Gap of a frustration-free condensate with 4 modes

N bosons with annihilators a, b, c, d have the Hamiltonian H/N, where H = B₁†B₁ + B₂†B₂ + B₃†B₃ + 2B₄†B₄ and
B₁ = 2ab − b²
B₂ = 2ac − bc
B₃ = 2ad − bd
B₄ = bd − 2c²
Bound the least nonzero level Δ as N → ∞.

All bounds are rounded outwards (lower ones down, upper ones up). The percentage width comes from the printed bounds.

H is a sum of positive terms hᵢⱼ, one for each pair of particles. On monomials in the creation operators it acts by differentiation, and is an integer matrix. It conserves n(c) + 2n(d). Two particles: H = [[4,−4], [−2,2]] on ab,b²; H = [[4,−2], [−2,1]] on ac,bc; H = [[4,−2,0], [−2,3,−8], [0,−4,16]] on ad,bd,c²; and H = 0 on any other pair. So a pair term has norm at most 18.153.

Upper bounds. A condensate φ on which every B vanishes has zero energy. Move one boson to an eigenvector of the weighted sum of ∇B∇Bᵀ/|φ|². That state is an eigenstate of H/N up to an error of order 1/√N, so each nonzero eigenvalue x is at least Δ. A search for condensates with low x gave these examples. By amplitudes a:b:c:d,
1:0:0:0 has [[0,0,0,0], [0,4,0,0], [0,0,4,0], [0,0,0,4]], x(x − 4)³ = 0, so Δ ≤ 4.
0:0:0:1 has [[4,−2,0,0], [−2,3,0,0], [0,0,0,0], [0,0,0,0]], x²(x² − 7x + 8) = 0, so Δ ≤ (7 − √17)/2 ≤ 1.43845.
1:2:0:0 has [[16,−8,0,0], [−8,4,0,0], [0,0,0,0], [0,0,0,8]]/5, x²(5x − 8)(x − 4) = 0, so Δ ≤ 8/5.
16:32:4:1 has [[4164,−2082,0,0], [−2082,1043,−32,64], [0,−32,512,−1024], [0,64,−1024,2048]]/1297, x²(1682209x² − 10073799x + 13333128) = 0, so Δ ≤ 1.975.
1:2:1:1 has [[24,−12,0,0], [−12,8,−8,4], [0,−8,32,−16], [0,4,−16,8]]/7, x²(49x² − 504x + 1248) = 0, so Δ ≤ (36 − 4√3)/7 ≤ 4.154.
1:2:2:4 has [[96,−48,0,0], [−48,56,−64,16], [0,−64,128,−32], [0,16,−32,8]]/25, x²(625x² − 7200x + 19392) = 0, so Δ ≤ (144 − 8√21)/25 ≤ 4.294.

Lower bounds. H² sums products of pair terms that coincide (≥ 0), share one particle (T) or are disjoint (R ≥ 0). If T + tR ≥ κH for n particles and some fixed t, averaging over the n-subsets of N particles gives T + tR(n − 3)/(N − 3) ≥ κH(N − 2)/(n − 2). For large N the left side is at most H², so Δ ≥ κ/(n − 2). For n = 3, κ is the least generalized eigenvalue away from the zero mode. On the classes of connected states on which H acts:
a²b,ab²,b³: H = [[8,−4,0], [−4,10,−12], [0,−4,6]], T = [[32,−48,48], [−48,104,−120], [16,−40,48]], κ² − 12κ + 16 = 0, κ = 6 − 2√5
a²c,abc,b²c: H = [[8,−2,0], [−4,9,−8], [0,−4,4]], T = [[32,−24,16], [−48,72,−60], [16,−30,26]], 2κ² − 21κ + 36 = 0, κ = (21 − 3√17)/4
a²d,abd,ac²,b²d,bc²: H = [[8,−2,0,0,0], [−4,11,−8,−8,0], [0,−4,24,0,−4], [0,−4,0,8,−8], [0,0,−4,−8,18]], T = [[32,−24,0,16,0], [−48,104,−128,−100,80], [0,−64,296,64,−148], [16,−50,64,58,−56], [0,40,−148,−56,106]], 28κ⁴ − 757κ³ + 5961κ² − 14884κ + 10752 = 0, κ = 1.266
acd,bcd,c³: H = [[8,−4,0], [−4,4,−24], [0,−4,48]], T = [[40,−24,48], [−24,78,−792], [8,−132,1536]], κ² − 37κ + 159 = 0, κ = (37 − √733)/2
ad²,bd²,c²d: H = [[8,−4,0], [−4,6,−8], [0,−8,16]], T = [[40,−28,16], [−28,26,−24], [16,−24,32]], κ² − 7κ + 8 = 0, κ = (7 − √17)/2
So Δ ≥ 1.26.
For n = 4, t = 1, κ is the least generalized eigenvalue away from the zero mode. On the worst classes of connected states on which H acts:
a³b,a²b²,ab³,b⁴: H = [[12,−4,0,0], [−6,18,−12,0], [0,−8,18,−24], [0,0,−6,12]], T + R = [[96,−96,48,0], [−144,336,−360,288], [48,−240,456,−576], [0,48,−144,216]], (κ − 12)(κ² − 30κ + 96) = 0, κ = 15 − √129
a³c,a²bc,ab²c,b³c: H = [[12,−2,0,0], [−6,17,−8,0], [0,−8,16,−18], [0,0,−6,9]], T + R = [[96,−48,16,0], [−144,272,−220,144], [48,−220,338,−348], [0,48,−116,138]], 6κ³ − 227κ² + 2382κ − 6896 = 0, κ = 4.847
a³d,a²bd,a²c²,ab²d,abc²,b³d,b²c²: H = [[12,−2,0,0,0,0,0], [−6,19,−8,−8,0,0,0], [0,−4,32,0,−4,0,0], [0,−8,0,20,−8,−18,0], [0,0,−8,−8,30,0,−12], [0,0,0,−6,0,15,−8], [0,0,0,0,−6,−12,22]], T + R = [[96,−48,0,16,0,0,0], [−144,336,−256,−260,80,144,0], [0,−128,720,64,−228,0,48], [48,−260,128,466,−248,−516,224], [0,80,−456,−248,706,288,−560], [0,48,0,−172,96,258,−144], [0,0,48,112,−280,−216,332]], κ = 2.736
a²d²,abd²,ac²d,b²d²,bc²d,c⁴: H = [[16,−4,0,0,0,0], [−8,18,−8,−12,0,0], [0,−8,28,0,−6,0], [0,−6,0,14,−8,0], [0,0,−6,−16,21,−48], [0,0,0,0,−4,96]], T + R = [[208,−108,16,48,0,0], [−216,338,−216,−304,128,0], [32,−216,536,192,−260,192], [48,−152,96,204,−128,384], [0,128,−260,−256,454,−4704], [0,0,16,64,−392,7680]], κ = 3.882
ad³,bd³,c²d²: H = [[12,−6,0], [−6,9,−8], [0,−12,16]], T + R = [[120,−84,32], [−84,78,−48], [48,−72,64]], κ² − 14κ + 32 = 0, κ = 7 − √17
So Δ ≥ 1.36.

Lower bounds on Δ as n grows. Knabe's version uses only the n-particle gap ε and the pair term's norm, and the other columns are κ/(n − 2):
n | largest matrix | gap ε of H ≥ | Knabe (ε − 18.153)/(n − 2) | t = 0 | t = 1 | t = 100 | seconds
3 | 5 | 7.18 | none | 1.26 | 1.26 | 1.26 | 0.04
4 | 7 | 9.642 | none | 1.32 | 1.367 | 1.43844 | 0.05
5 | 9 | 12.31 | none | 1.360 | 1.427 | 1.43844 | 0.08
7 | 15 | 19.14 | 0.1974 | 1.414 | 1.43844 | 1.43844 | 0.1
10 | 26 | 25.63 | 0.934 | 1.43844 | 1.43844 | 1.43844 | 0.2
15 | 51 | 33.31 | 1.16 | 1.43844 | 1.43844 | 1.43844 | 0.3
25 | 126 | 48 | 1.29 | 1.43844 | 1.43844 | 1.43844 | 4

So 1.43844 ≤ Δ ≤ 1.43845, a width of under 0.001% of the upper bound. A worst state (uncertified) at n = 25, t = 100 has mean composition 1:2:2:95%, against 0:0:0:100% for the best condensate above.